Temple and Schur bounds for Fe₅ as a sulfide-bridged cubane with a dangling site

Sites 1, 2, 3, 4 are Fe²⁺ (s = 2); site 5 is Fe³⁺ (s = 5/2). H = Σ J Sᵢ·Sⱼ over 7 bonds (model values, cm⁻¹):
J = 150 on 1–2, 1–3, 2–3, 2–4, 4–5
J = 50 on 1–4, 3–4
Bound E(S), the lowest energy of total spin S, and find the ground state's spin.

Bounds are rounded outwards (lower ones down, upper ones up), and the squared elements w and the terms of Schur's sum are rounded up. Errors and differences come from the printed numbers.

With S(…) summing spins, H is H₀ = 150 S₁·S₃ + 50 S(1,3)·S₄ + 150 S(1,3,4)·S₂ plus V = 150 S₄·S₅. If S(1,3), S(1,3,4) and S(1,2,3,4) have spins a, b and c, H₀ has Kambe's levels ε = 50 a(a+1) − 50 b(b+1) + 75 c(c+1) − 1500. Also 150 S₄·S₅ ≥ −150×2×(5/2 + 1) = −1050.

By Weyl, a sector's nth level is at least its nth ε − 1050; ρ is this bound for n = 2. Its first Kambe state has ⟨H⟩ = η ≥ E, where each bond of V adds J × projection factors × the dot product of the groups it joins. V's squared elements w to other states follow from 6j symbols, and only nonzero ones are listed. Temple gives E ≥ η − Σw/(ρ − η) if η < ρ. The Schur complement gives E ≥ L if L < ρ and Σ w/(ε − 1050 − L) ≤ η − L.

S = 1/2, 33 multiplets: (a, b, c) = (2, 4, 2) at ε = −1750, (1, 3, 2) at −1550, (3, 5, 3) at −1500, (3, 4, 2) at −1450, …
  η = −1750 + 150×(5/6)×(−7) = −2625, and ρ = −2600.
  To (2, 3, 2) at −1350: w = 150²×7/4 = 39375
  To (2, 4, 3) at −1300: w = 150²×25/72 = 7812.5
  To (2, 3, 3) at −900: w = 150²×1/168 < 134
  Temple: E ≥ −2625 − 47321.5/25 ≥ −4517.9, worse than Weyl's −2800.
  Schur: L = −2755.3 works, as 39375/355.3 + 7812.5/405.3 + 134/805.3 ≤ 110.83 + 19.28 + 0.17 = 130.28 ≤ 130.3.

S = 3/2, 60 multiplets: (a, b, c) = (1, 3, 1) at ε = −1850, (2, 4, 2) at −1750, (0, 2, 1) at −1650, (2, 3, 1) at −1650, …
  η = −1850 + 150×(4/3)×(−7/2) = −2550, and ρ = −2800.
  To (1, 2, 1) at −1550: w = 150²×343/180 = 42875
  To (1, 3, 2) at −1550: w = 150²×14/5 = 63000
  To (1, 2, 2) at −1250: w = 150²×7/100 = 1575
  Temple fails, as η ≥ ρ.
  Schur: L = −2902.6 works, as 42875/302.6 + 63000/302.6 + 1575/602.6 ≤ 141.69 + 208.2 + 2.62 = 352.51 ≤ 352.6. Weyl's −2900 is better.

S = 5/2, 75 multiplets: (a, b, c) = (1, 3, 1) at ε = −1850, (0, 2, 0) at −1800, (2, 4, 2) at −1750, (1, 2, 0) at −1700, …
  η = −1850 + 150×(4/3)×(−1) = −2050, and ρ = −2850.
  To (1, 2, 0) at −1700: w = 150²×49/18 = 61250
  To (1, 2, 1) at −1550: w = 150²×7/45 = 3500
  To (1, 3, 2) at −1550: w = 150²×256/45 = 128000
  To (1, 2, 2) at −1250: w = 150²×32/225 = 3200
  Temple fails, as η ≥ ρ.
  Schur: L = −2900.4 works, as 61250/150.4 + 3500/300.4 + 128000/300.4 + 3200/600.4 ≤ 407.25 + 11.66 + 426.1 + 5.33 = 850.34 ≤ 850.4. Weyl's −2900 is better.

S = 7/2, 76 multiplets: (a, b, c) = (1, 3, 1) at ε = −1850, (2, 4, 2) at −1750, (0, 2, 1) at −1650, (2, 3, 1) at −1650, …
  η = −1850 + 150×(4/3)×(5/2) = −1350, and ρ = −2800.
  To (1, 2, 1) at −1550: w = 150²×35/36 = 21875
  To (1, 3, 2) at −1550: w = 150²×6 = 135000
  To (1, 2, 2) at −1250: w = 150²×3/20 = 3375
  Temple fails, as η ≥ ρ.
  Schur: L = −2800.1 works, as 21875/200.1 + 135000/200.1 + 3375/500.1 ≤ 109.33 + 674.67 + 6.75 = 790.75 ≤ 1450.1. Only L < ρ stops L from rising, although V doesn't couple the first state to the second.

Diagonalization certifies −2689.19 ≤ E(1/2) ≤ −2689.18. Errors from that upper end, relative to η − E ≈ −2625 + 2689.18 = 64.18, with Schur and Ritz keeping the lowest Kambe states exactly:
  Weyl: ≥ −2800 (173%)
  Temple: ≥ −4517.9 (2849%)
  1 to 3 states: ≥ −2755.3 (103%), ≤ −2625 (100%)
  6 states: ≥ −2700.5 (18%), ≤ −2674.2 (23%)
  10 states: ≥ −2700.0 (17%), ≤ −2681.1 (13%)
  17 states: ≥ −2690.3 (1.7%), ≤ −2688.27 (1.4%)
Second-order perturbation theory, −2625 − 39375/400 − 7812.5/450 − 134/850 ≈ −2741.0, is too low by 81% of η − E.

For other spins Weyl gives E(9/2) ≥ −2800 from (2, 4, 2), E(11/2) ≥ −2550 from (3, 5, 3), E(13/2) ≥ −2150 from (4, 6, 4), and no less for the rest. Schur improves that to E(9/2) ≥ −2600.1. That leaves S = 1/2, 3/2, 5/2 and 7/2 open. With every sector diagonalized, E(3/2) ≤ −2712.24 and any other spin has E ≥ −2689.19, so 3/2 is lowest, by at least 23.05 cm⁻¹.